Lower bounds from spin-reflection positivity for a cube in the Hubbard model

The eight sites have one orbital each, and the 12 bonds are 1–2–3–4, 5–6–7–8, 1–4, 1–5, 2–6, 3–7, 4–8 and 5–8. The Hamiltonian is H = −t Σ hᵢⱼ + U Σ nᵢ↑nᵢ↓, where hᵢⱼ = Σσ (c†ᵢσ cⱼσ + h.c.) hops along a bond. Here t = 1 and U = 12, so energies are in units of t.

E(M) is the lowest energy of this finite lattice model with eight electrons and Sᶻ = M, that is, with total spin at least M. We certify these energies and the spin gap.

Bounds are rounded outwards (lower ones down, upper ones up), unless marked ≈. Differences and percentages come from the printed numbers, and errors marked < are rounded up.

Sites 1, 3, 6 and 8 form one sublattice, against four in the other, and we start from half the difference, M = 0. Exchange particles and holes for the down spins, with a sign on one sublattice. A state becomes a 70×70 matrix W, indexed by the occupations a of four up electrons and b of four down holes. H acts as L(W) = TW + WT + D∘W, where T is the spinless hopping, ∘ multiplies entries, and D(a, b) = 48 − 12a·b. The cross term is minus a Gram matrix.

Replacing a Hermitian W by |W| can't raise that term and changes no other, so some lowest state has W₀ ⪰ 0 (Lieb). If W ≻ 0 and L(W) ⪰ eW, then E(0) tr(W₀W) = tr(W₀L(W)) ≥ e tr(W₀W). This matrix form of Barta's bound needs only 70×70 factorizations for 4,900 amplitudes. The one-electron levels are ±3 and ±1 (three times). W = 1 has L(W) = 2T, so the lowest four give e ≈ 2×(−6.000) = −12.000. The best determinant found gives −1.94743 and a converged Lanczos vector −2.44003. Errors below are measured from the latter, as shares of the correlation energy between the two, 0.49260.

The matrix exp(−βT) is a projected spin-density-wave state, and multiplying its entries by exp(−gD), a Gutzwiller factor, keeps it positive. With tr W² = 1 and δ = 10⁻⁷ added to the diagonal, the largest e and the Rayleigh quotient bracket E(0) (a dash is below −100):

β | g = 0 | g = 0.05 | g = 0.1 | g = 0.2 | g = 0.3
0.07 | [−7.6, −1.49] | [−9.4, −0.9] | [−10.6, −0.5] | [−11.6, −0.1] | [−11.9, 0.0]
0.15 | [−3.7, −2.17] | [−6.8, −1.67] | [−8.9, −1.0] | [−11.0, −0.3] | [−11.7, −0.1]
0.2 | [−9.2, −2.11] | [−5.4, −1.96] | [−8.0, −1.3] | [−10.7, −0.4] | [−11.6, −0.1]
0.4 | [−56, 0.2] | [−6.8, −2.17] | [−4.9, −2.02] | [−9.4, −0.8] | [−11.2, −0.2]
0.7 | [–, 4.7] | [−19, −0.9] | [−5.2, −2.22] | [−7.8, −1.1] | [−10.7, −0.3]
1.5 | [–, 10.6] | [−37, 3.0] | [−15, −0.9] | [−8.2, −1.4] | [−9.8, −0.5]

The best lower bound here, at β = 0.15 and g = 0, errs by 256%, and the best upper bound, at β = 0.7 and g = 0.1, by 45%. Lanczos vectors grown from W = 1 needn't be positive, so δ is tuned for their lower bounds.

steps | least eigenvalue of W | δ | E(0) ≥ | error | E(0) ≤ | error
4 | 0.03 | 0.03 | −4.02 | 321% | −2.225 | 44%
8 | 0.01 | 0.03 | −3.63 | 242% | −2.384 | 11%
12 | 0.02 | 0.01 | −3.39 | 193% | −2.4308 | 1.9%
16 | 0.03 | 0.003 | −2.73 | 59% | −2.43906 | 0.20%
24 | 0.03 | 10⁻⁴ | −2.457 | 3.4% | −2.44003 | <0.003%

After 40 Lanczos steps, W's eigenvalues begin 0.476, 0.459, 0.177, 0.177 and 0.173. With δ = 10⁻⁷ it proves −2.44005 ≤ E(0) ≤ −2.44003, in 0.01 s. Other sectors go the same way.

M | size of W | free electrons | E(M) ≥ | E(M) ≤ | E(M) − E(M − 1)
0 | 70 | −12.000 | −2.4401 | −2.4400 | –
1 | 56 | −10.000 | −2.2247 | −2.2246 | [0.2153, 0.2155]
2 | 28 | −8.000 | −1.7769 | −1.7768 | [0.4477, 0.4479]
3 | 8 | −6.000 | −1.0254 | −1.0253 | [0.7514, 0.7516]
4 | 1 | 0.000 | 0.0000 | 0.0000 | [1.0253, 1.0254]

So the ground state is a singlet, and the lowest state of higher spin is 0.2153 to 0.2155 above it, against 2.000 for free electrons.